Exactly solvable pieces for the SU(3) Heisenberg model on a partly triangle-decorated prismatic pentagonal lattice, J = (1, 1/4, 1/3, 1/2)

SU(3) spins, each with three colours, sit on the infinite prismatic pentagonal lattice with an extra site joined to both ends of each bond of one kind. Its 2D cell has four sites (A, B1, B2, C), and B2(−1,0) is B2 shifted by (−1,0) cells. Each cell's seven bonds form four symmetry classes:
class 1, J₁ = 1: B1–B2, B1–B2(−1,0) (original bonds, making chains)
class 2, J₂ = 1/4: A–B1, A–B2(0,−1) (original bonds, making three-site paths)
class 3, J₃ = 1/3: A–A(1,0) (original bonds, making chains)
class 4, J₄ = 1/2: A–C, A–C(1,0) (making chains)
H = Σ J Pᵢⱼ counts each bond once, and Pᵢⱼ swaps two sites' colours. Bound the ground-state energy per site, e.

Decimal bounds are rounded outwards (lower ones down, upper ones up). Gaps and percentages come from the printed numbers.

Let pₖ be the mean of ⟨P⟩ over class k. The classes have 1/2, 1/2, 1/4 and 1/2 bonds per site, so e = (1/2)p₁ + (1/8)p₂ + (1/12)p₃ + (1/4)p₄. An operator inequality on a small piece, averaged over its symmetry copies, constrains p₁, p₂, p₃ and p₄ in any state. Minimizing e under such constraints gives a lower bound. A piece's sites are numbered as listed. The sum C of all swaps within a set equals Σ (column − row) over the boxes of its Young diagram, which has at most three rows, and subsets' diagrams combine by the Littlewood–Richardson rule. Diagrams are given by row lengths, in the order of the C terms.

Single bonds allow −1 ≤ p₁, p₂, p₃, p₄ ≤ 1, so e ≥ −23/24, with the optimum p = (−1, −1, −1, −1).

Stars.
(a) On the three-arm star {A, B1, C, C(1,0)}, P₁₂+P₁₃+P₁₄ = C(1…4) − C(2…4) has minimum −2, at [2,1,1] [2,1] (C = −2, 0), and next −1, at [3,1] [3] (C = 2, 3). Its bonds 1–2 (class 2) and 1–3, 1–4 (class 4) give p₂ + 2p₄ ≥ −2, which the last optimum's −3 violates.
(b) The three-arm star {A, C, A(1,0), C(1,0)} has the levels of (a). Its bonds 1–3 (class 3) and 1–2, 1–4 (class 4) give p₃ + 2p₄ ≥ −2, which the last optimum's −3 violates.
(c) The three-arm star {B1, A, B2, B2(−1,0)} has the levels of (a). Its bonds 1–3, 1–4 (class 1) and 1–2 (class 2) give 2p₁ + p₂ ≥ −2, which the last optimum's −3 violates.
By p₁ ≥ −1, (a), (b) and (c), e = (1/3)p₁ + (1/24)(p₂ + 2p₄) + (1/12)(p₃ + 2p₄) + (1/12)(2p₁ + p₂) ≥ −1/3 − 1/12 − 1/6 − 1/6 = −3/4, now at p = (−1, 0, 0, −1).

Simplices gain nothing, as p = (−1, 0, 0, −1) still satisfies the one inequality kept for these pieces: p₃ + 2p₄ ≥ −3, from equal weights on the triangle {A, C, A(−1,0)}.

Pieces with weighted inner bonds.
(d) On the triangle {C, A, A(−1,0)}, 2(P₁₂+P₁₃) − P₂₃ = 2C(1…3) − 3C(2,3) has minimum −3, at [1³] [1,1] (C = −3, −1) and [2,1] [2] (C = 0, 1), and next 3, for example at [2,1] [1,1] (C = 0, −1). Its bonds 2–3 (class 3) and 1–2, 1–3 (class 4), counted with their weights, give −p₃ + 4p₄ ≥ −3, which the last optimum's −4 violates.
The new optimum also rests on a piece of an earlier kind.
(e) On the four-arm star {A, C, A(1,0), A(−1,0), C(1,0)}, P₁₂+P₁₃+P₁₄+P₁₅ = C(1…5) − C(2…5) has minimum −2, at [2,2,1] [2,2] (C = −2, 0) and [3,1,1] [3,1] (C = 0, 2), and next −1, at [4,1] [4] (C = 5, 6). Its bonds 1–3, 1–4 (class 3) and 1–2, 1–5 (class 4) give 2p₃ + 2p₄ ≥ −2, which the last optimum's −2 just meets.
By p₁ ≥ −1, (c), (e) and (d), e = (1/4)p₁ + (1/8)(2p₁ + p₂) + (7/120)(2p₃ + 2p₄) + (1/30)(−p₃ + 4p₄) ≥ −1/4 − 1/4 − 7/60 − 1/10 = −43/60, now at p = (−1, 0, −1/5, −4/5).

Trial states give upper bounds.
A group of n sites, antisymmetrized in n colours, has P = −1 inside. Between groups of n and m sites with s colours in common, ⟨P⟩ = s/(nm).
Colour {A, C(1,0)} with 1,2, {B1, B2(−1,0)} with 1,3, {B2, B1(1,0)} with 1,2 and {C, A(−1,0)} with 1,3, and repeat by (2,0) and (1,−1). Then p₁ = (2 × (−1) + 2 × 1/4)/4 = −3/8, p₂ = 1/4, p₃ = 1/4 and p₄ = (2 × (−1) + 2 × 1/4)/4 = −3/8, so e ≤ −11/48 < −0.2291.
Colour {A, C, A(−1,0)} with 1,2,3, {B1, B1(−1,0), B2(−1,0)} with 1,2,3, {B2, B1(1,0), B2(1,0)} with 1,2,3 and {A(0,1), C(0,1), C(1,1)} with 1,2,3, and repeat by (3,0) and (1,−1). Then p₁ = (4 × (−1) + 2 × 1/3)/6 = −5/9, p₂ = 1/3, p₃ = (−1 + 2 × 1/3)/3 = −1/9 and p₄ = (4 × (−1) + 2 × 1/3)/6 = −5/9, so e ≤ −83/216 < −0.3842.
Random colours have e = 23/72, and the second state gains 19/27 on that.

Each row keeps the pieces above it, except in the last column. Gaps run from the exact fractions above to the −83/216 of the second state, relative to that gain.
pieces added | inequalities kept for these pieces (the strongest for each left side) | e ≥ | gap | e ≥ from these and single bonds
single bonds | 8 | −0.9584 | 82% | −0.9584
stars | 19 | −0.7500 | 52% | −0.7500
simplices | 1 | −0.7500 | 52% | −0.9584
pieces with weighted inner bonds | 10 | −0.7167 | 47% | −0.9584
Of the inequalities kept in all rows together, 24 aren't printed above, as no bound in the table needs them.

So −0.7167 ≤ e ≤ −0.3842. The second state leaves slack 4/9 in p₁ ≥ −1, 11/9 in (c), 2/3 in (e) and 8/9 in (d). Multiplied by 1/4, 1/8, 7/120 and 1/30, that is 33%, 46%, 12% and 9% of the gap of 359/1080. With e ≤ −83/216, single bonds and the lettered inequalities force p₁ ≤ −0.185; −0.800 ≤ p₄ ≤ 0.797. Separable pairs have p₁ ≥ 0, so there are entangled bonds in class 1.

With unweighted pieces alone, the bound depends on the number of colours as follows:
colours | inequalities that decide | e ≥
2 | 2p₁ ≥ −1 (two-arm star); p₂ + 2p₄ ≥ −1 (three-arm star); 2p₁ + p₂ ≥ −1 (three-arm star); p₃ + 2p₄ ≥ 0 (triangle) | −7/24
3 | p₁ ≥ −1 (bond); p₂ + 2p₄ ≥ −2 (three-arm star); p₃ + 2p₄ ≥ −2 (three-arm star); 2p₁ + p₂ ≥ −2 (three-arm star) | −3/4
4 | p₁ ≥ −1 (bond); p₄ ≥ −1 (bond); 2p₂ + 2p₄ ≥ −3 (four-arm star); 2p₂ + 2p₃ + 2p₄ ≥ −3 (six-arm star) | −13/16
5 | p₁ ≥ −1 (bond); p₂ ≥ −1 (bond); p₄ ≥ −1 (bond); 2p₂ + 2p₃ + 2p₄ ≥ −4 (six-arm star) | −7/8
6 | p₁ ≥ −1 (bond); p₂ ≥ −1 (bond); p₄ ≥ −1 (bond); 2p₂ + 2p₃ + 2p₄ ≥ −5 (six-arm star) | −11/12
8 | p₁ ≥ −1 (bond); p₂ ≥ −1 (bond); p₃ ≥ −1 (bond); p₄ ≥ −1 (bond) | −23/24